Classical Heisenberg spins on the pyrochlore lattice, with J₁, J₂, J₃, J₄ and J₅

The infinite pyrochlore lattice has sites (0,0,0), (1,1,0), (1,0,1), (0,1,1), repeated with periods (2,2,0), (2,0,2) and (0,2,2), with metric R² = x² + y² + z². Each site has a classical unit vector S in three dimensions, and H = Σ J Sᵢ·Sⱼ, counting each pair once, with couplings labelled by symmetry class.

class | R² | example | pairs per site
1 | 2 | (0,0,0) to (1,1,0) | 3
2 | 6 | (0,0,0) to (2,−1,1) | 6
3 | 8 | (0,0,0) to (−2,2,0), no site at its midpoint | 3
4 | 10 | (0,0,0) to (−3,1,0) | 6
5 | 14 | (0,0,0) to (3,2,1) | 12

Bound the ground-state energy per site, E₀, for (J₁, J₂, J₃, J₄, J₅) = (−4, 1, 1, 2, 2), (−10, 7, 6, 1, −5), (−20, −5, 7, −6, 1) and (10, 2, 3, 1, 1).

Decimal bounds are rounded outwards (lower ones down, upper ones up). The field that saturates the spins is rounded up, and gaps come from the printed bounds.

The Luttinger–Tisza method relaxes |S| = 1 on every site to ⟨|S|²⟩ = 1 on average. The energy is then a quadratic form in Fourier modes, so E₀ ≥ min λ(k), where λ is the lowest eigenvalue of Λ = ½ Σ J e^(ik·r), summed over the separations r from one sublattice to another. Here k·r = ux + vy + wz, and the sublattices are those of (0,0,0), (0,1,1), (1,0,1) and (1,1,0). The nonzero upper entries are
Λ₁₁ = J₃(cos(2u−2w) + cos(2u−2v) + cos(2v−2w))
Λ₁₂ = J₁ cos(v+w) + J₂(cos(2u+v−w) + cos(2u−v+w)) + J₄(cos(3v−w) + cos(v−3w)) + J₅(cos(2u+3v+w) + cos(2u+v+3w) + cos(2u−v−3w) + cos(2u−3v−w))
Λ₁₃ = J₁ cos(u+w) + J₂(cos(u+2v−w) + cos(u−2v−w)) + J₄(cos(3u−w) + cos(u−3w)) + J₅(cos(3u+2v+w) + cos(3u−2v+w) + cos(u+2v+3w) + cos(u−2v+3w))
Λ₁₄ = J₁ cos(u+v) + J₂(cos(u−v+2w) + cos(u−v−2w)) + J₄(cos(3u−v) + cos(u−3v)) + J₅(cos(3u+v+2w) + cos(3u+v−2w) + cos(u+3v+2w) + cos(u+3v−2w))
Λ₂₂ = J₃(cos(2u+2v) + cos(2u+2w) + cos(2v−2w))
Λ₂₃ = J₁ cos(u−v) + J₂(cos(u+v+2w) + cos(u+v−2w)) + J₄(cos(3u+v) + cos(u+3v)) + J₅(cos(3u−v+2w) + cos(3u−v−2w) + cos(u−3v+2w) + cos(u−3v−2w))
Λ₂₄ = J₁ cos(u−w) + J₂(cos(u+2v+w) + cos(u−2v+w)) + J₄(cos(3u+w) + cos(u+3w)) + J₅(cos(3u+2v−w) + cos(3u−2v−w) + cos(u+2v−3w) + cos(u−2v−3w))
Λ₃₃ = J₃(cos(2u+2v) + cos(2u−2w) + cos(2v+2w))
Λ₃₄ = J₁ cos(v−w) + J₂(cos(2u+v+w) + cos(2u−v−w)) + J₄(cos(3v+w) + cos(v+3w)) + J₅(cos(2u+3v−w) + cos(2u+v−3w) + cos(2u−v+3w) + cos(2u−3v+w))
Λ₄₄ = J₃(cos(2u+2w) + cos(2u−2v) + cos(2v+2w))

Symmetric points of the zone, with some exact eigenvalues, are:
k₁ = (0°, 0°, 0°): 3J₃ − J₁ − 2J₂ − 2J₄ − 4J₅ (×3), 3J₁ + 6J₂ + 3J₃ + 6J₄ + 12J₅
k₂ = (90°, 0°, 0°): J₁ − 2J₂ − J₃ + 2J₄ − 4J₅ (×2), 2J₂ + 4J₅ − J₁ − J₃ − 2J₄ (×2)
k₃ = (90°, 45°, 0°): J₁ − 2J₂ − J₃ (×2), 2J₂ − J₁ − J₃ (×2)
k₄ = (45°, 45°, 45°): 2J₁ − J₃ − 4J₄, 2J₄ − J₁ − J₃ (×2), 3J₃

For (−4, 1, 1, 2, 2), in terms of each class's mean C = ⟨Sᵢ·Sⱼ⟩, the energy per site is E = −12C₁ + 6C₂ + 3C₃ + 12C₄ + 24C₅ ≥ −57. A squared sum of the spins a, b, c, … of a cluster is never negative, and averaging it over the cluster's symmetry images constrains these means. Brackets give the classes of its pairs. Elaborate squares can do better than simple ones, but are listed only where they match the best bound from λ.
On the rectangle a (−2,1,−1), b (0,0,0), c (−2,2,0), d (0,1,1) [ac, bd in class 1; ab, cd in 2; ad, bc in 3], ⟨|b + c − a − d|²⟩ = 4 − 4C₁ − 4C₂ + 4C₃, so L₁ = 1 − C₁ − C₂ + C₃ ≥ 0.
On the tetrahedron a (3,0,−1), b (1,−3,0), c (0,0,0), d (1,−1,2) [cd in 2; bd in 3; ac, bc in 4; ab, ad in 5], ⟨|a + b + c + d|²⟩ = 4 + 2C₂ + 2C₃ + 4C₄ + 4C₅, so L₂ = 2 + C₂ + C₃ + 2C₄ + 2C₅ ≥ 0.
On the tetrahedron a (0,2,−2), b (3,0,−1), c (0,0,0), d (2,3,1) [ac in 3; bc in 4; ab, ad, bd, cd in 5], ⟨|a + b + c + d|²⟩ = 4 + 2C₃ + 2C₄ + 8C₅, so L₃ = 2 + C₃ + C₄ + 4C₅ ≥ 0.
On the tetrahedron a (3,1,−2), b (0,3,−1), c (0,0,0), d (3,2,1) [ad, bc in 4; ab, ac, bd, cd in 5], ⟨|a + b + c + d|²⟩ = 4 + 4C₄ + 8C₅, so L₄ = 1 + C₄ + 2C₅ ≥ 0.
On the regular hexagon a (1,1,0), b (2,2,0), c (1,0,1), d (3,2,1), e (2,0,2), f (3,1,2) [ab, ac, bd, ce, df, ef in 1; ad, ae, bc, bf, cf, de in 2; af, be, cd in 3], ⟨|a − b − c + d + e − f|²⟩ = 6 − 12C₁ + 12C₂ − 6C₃, so L₅ = 1 − 2C₁ + 2C₂ − C₃ ≥ 0. So E + 237/11 = (42/11)L₁ + (18/11)L₂ + (18/11)L₃ + (78/11)L₄ + (45/11)L₅ ≥ 0.
In floating point, λ = −7, −11, −7, −17 at the symmetric points. The least found is −17.0095, at k = (52.9°, 41°, 41°). A grid of N steps along each reciprocal period misses at most B(2π/N)²/8, where B sums bounds on Λ's second derivatives in those phases. With B = 225/2, the grids N = 8, 64, 512 (refined only where needed, in interval arithmetic) have the least λ = −17, −17.0091, −17.00946, and so prove E₀ ≥ −25.7, −17.15, −17.0116, in 20 s. The eigenvector there would need |S|² in about the ratio 0.000003 : 0.97 : 1 : 1 on the sublattices.
Coplanar spins at azimuth k·r + φ on the site at r (one φ for each sublattice), with k = (72.3°, 0°, 0°), φ = (0°, 0°, 0°, 0°), all at polar angle 90° (as whenever none is given), have C = (0.536022, −0.069021, −0.210085, 0.168116, −0.436926) and E ≤ −15.9454. Noncoplanar spins, optimized in the 32-site cell with periods (4,4,0), (4,0,4), (0,4,4) (directions not listed), have C = (0.65825, 0, −0.33333, −0.65825, 0) and E ≤ −16.7979. So −17.0116 ≤ E₀ ≤ −16.7979. Relative to the size of the upper bound, the gaps were 239% (bonds), 28% (squares) and 1.3% (Luttinger–Tisza). The lower bound used only ⟨|S|²⟩ = 1, so it holds for every mode. The uniform mode has eigenvalue 33, so at magnetization M, E ≥ −17.0116 + 50.0116M², and a field h ≥ 100.03, which adds −hM, saturates the spins.

For (−10, 7, 6, 1, −5), E = −30C₁ + 42C₂ + 18C₃ + 6C₄ − 60C₅ ≥ −156.
On a (0,−1,−1), b (0,0,0), c (1,1,0), d (−1,2,1), e (−2,0,2) [ab, bc in 1; ac, bd, cd, de in 2; be in 3; ad, ae, ce in 5], L₆ = ⟨|b + d + e − a − c|²⟩ = 5 − 4C₁ + 4C₂ + 2C₃ − 6C₅ ≥ 0.
On the tetrahedron a (4,0,0), b (2,2,0), c (1,0,1), d (3,1,2) [ad, bc, bd, cd in 2; ab in 3; ac in 4], ⟨|a + b + c + d|²⟩ = 4 + 8C₂ + 2C₃ + 2C₄, so L₇ = 2 + 4C₂ + C₃ + C₄ ≥ 0.
On the tetrahedron a (2,0,−2), b (2,−2,0), c (0,0,0), d (0,1,1) [cd in 1; ab, ac, bc in 3; ad, bd in 5], ⟨|a + b + c − d|²⟩ = 4 − 2C₁ + 6C₃ − 4C₅, so L₈ = 2 − C₁ + 3C₃ − 2C₅ ≥ 0.
On the sites of L₄, ⟨|a − b − c + d|²⟩ = 4 + 4C₄ − 8C₅, so L₉ = 1 + C₄ − 2C₅ ≥ 0.
On the tetrahedron a (0,0,0), b (2,3,1), c (3,1,2), d (1,2,3) [bc, bd, cd in 2; ab, ac, ad in 5], ⟨|b + c + d − a|²⟩ = 4 + 6C₂ − 6C₅, so L₁₀ = 2 + 3C₂ − 3C₅ ≥ 0. So E + 545/11 = (81/11)L₆ + (18/11)L₇ + (6/11)L₈ + (48/11)L₉ + 2L₁₀ ≥ 0.
Here λ = −24, −8, −30, −30 at the symmetric points. The least found is −32.6426, at k = (70.7°, 39.4°, 0°). With B = 567/2, the grids N = 8, 64, 8192 have the least λ = −32.0501, −32.6409, −32.6426, and so prove E₀ ≥ −54.0, −32.99, −32.6427, in 10 s. The eigenvector there would need |S|² = (1.81, 0.19, 0.19, 1.81) on the sublattices.
Coplanar spins with k = (0°, −90°, 45°), φ = (0°, 45°, −45°, 90°) have C = (1/3, −1/3, −1/3, 0, 0) and E = −30. So −32.6427 ≤ E₀ ≤ −30. The gaps were 420% (bonds), 65% (squares) and 8.8% (Luttinger–Tisza).

For (−20, −5, 7, −6, 1), E = −60C₁ − 30C₂ + 21C₃ − 36C₄ + 12C₅ ≥ −159.
On (3,−1,0), (0,0,0), (0,1,1) [bc in 1; ab in 4; ac in 5], ⟨|a − 2b + c|²⟩ = 6 − 4C₁ − 4C₄ + 2C₅, so L₁₁ = 3 − 2C₁ − 2C₄ + C₅ ≥ 0. So E + 93 = 21L₁ + 12L₁₁ + 15(1 − C₁) + 9(1 − C₂) + 12(1 − C₄) ≥ 0.
Here λ = −93, −33, −17, −23 at the symmetric points. The least found is −93, at k₁.
Collinear spins with k = (0°, 0°, 0°), φ = (0°, 0°, 0°, 0°) have C = (1, 1, 1, 1, 1) and E = −93. So E₀ = −93. The gaps were 71% (bonds) and 0 (squares).

For (10, 2, 3, 1, 1), E = 30C₁ + 12C₂ + 9C₃ + 6C₄ + 12C₅ ≥ −69.
On the regular tetrahedron a (0,0,0), b (1,1,0), c (1,0,1), d (0,1,1) [all pairs in class 1], ⟨|a + b + c + d|²⟩ = 4 + 12C₁, so L₁₂ = 1 + 3C₁ ≥ 0.
On a (1,1,0), b (2,2,0), c (1,0,1), d (3,2,1), e (2,0,2), f (3,1,2), g (0,3,3) [ab, ac, bd, ce, df, ef in 1; ad, ae, bc, bf, cf, de in 2; af, be, cd in 3; ag, bg, cg, dg, eg, fg in 5], L₁₃ = ⟨|a + b + c + d + e + f + g|²⟩ = 7 + 12C₁ + 12C₂ + 6C₃ + 12C₅ ≥ 0.
On a (0,0,0), b (1,1,0), c (1,0,1), d (0,1,1), e (3,2,1), f (2,3,1), g (3,1,2), k (1,3,2), l (2,1,3), m (1,2,3) [ab, ac, ad, bc, bd, cd, ef, eg, fk, gl, km, lm in 1; be, bf, cg, cl, dk, dm, ek, el, fg, fm, gm, kl in 2; bg, bk, ce, cm, df, dl, em, fl, gk in 3; bl, bm, cf, ck, de, dg in 4; ae, af, ag, ak, al, am in 5], ⟨|3a + 2b + 2c + 2d + e + f + g + k + l + m|²⟩ = 27 + 72C₁ + 36C₂ + 30C₃ + 24C₄ + 36C₅, so L₁₄ = 9 + 24C₁ + 12C₂ + 10C₃ + 8C₄ + 12C₅ ≥ 0. So E + 23/2 = 3L₁₂ + (1/4)L₁₃ + (3/4)L₁₄ ≥ 0.
Here λ = −11, −7, −9, −11 at the symmetric points. The least found is −23/2, at k = (30°, 30°, 0°). The eigenvector there would need |S|² = (0, 2, 2, 0) on the sublattices.
Collinear spins with k = (0°, 0°, 0°), φ = (0°, 0°, 180°, 180°) have C = (−1/3, −1/3, 1, −1/3, −1/3) and E = −11. Noncoplanar spins with k = (30°, 30°, 0°), φ = (0°, 0°, 180°, 180°) and polar angles (180°, 90°, 90°, 0°) have C = (−1/3, −1/4, 7/12, −1/12, −1/4) and E = −45/4. So −23/2 ≤ E₀ ≤ −45/4. The gaps were 513% (bonds) and 2.2% (squares).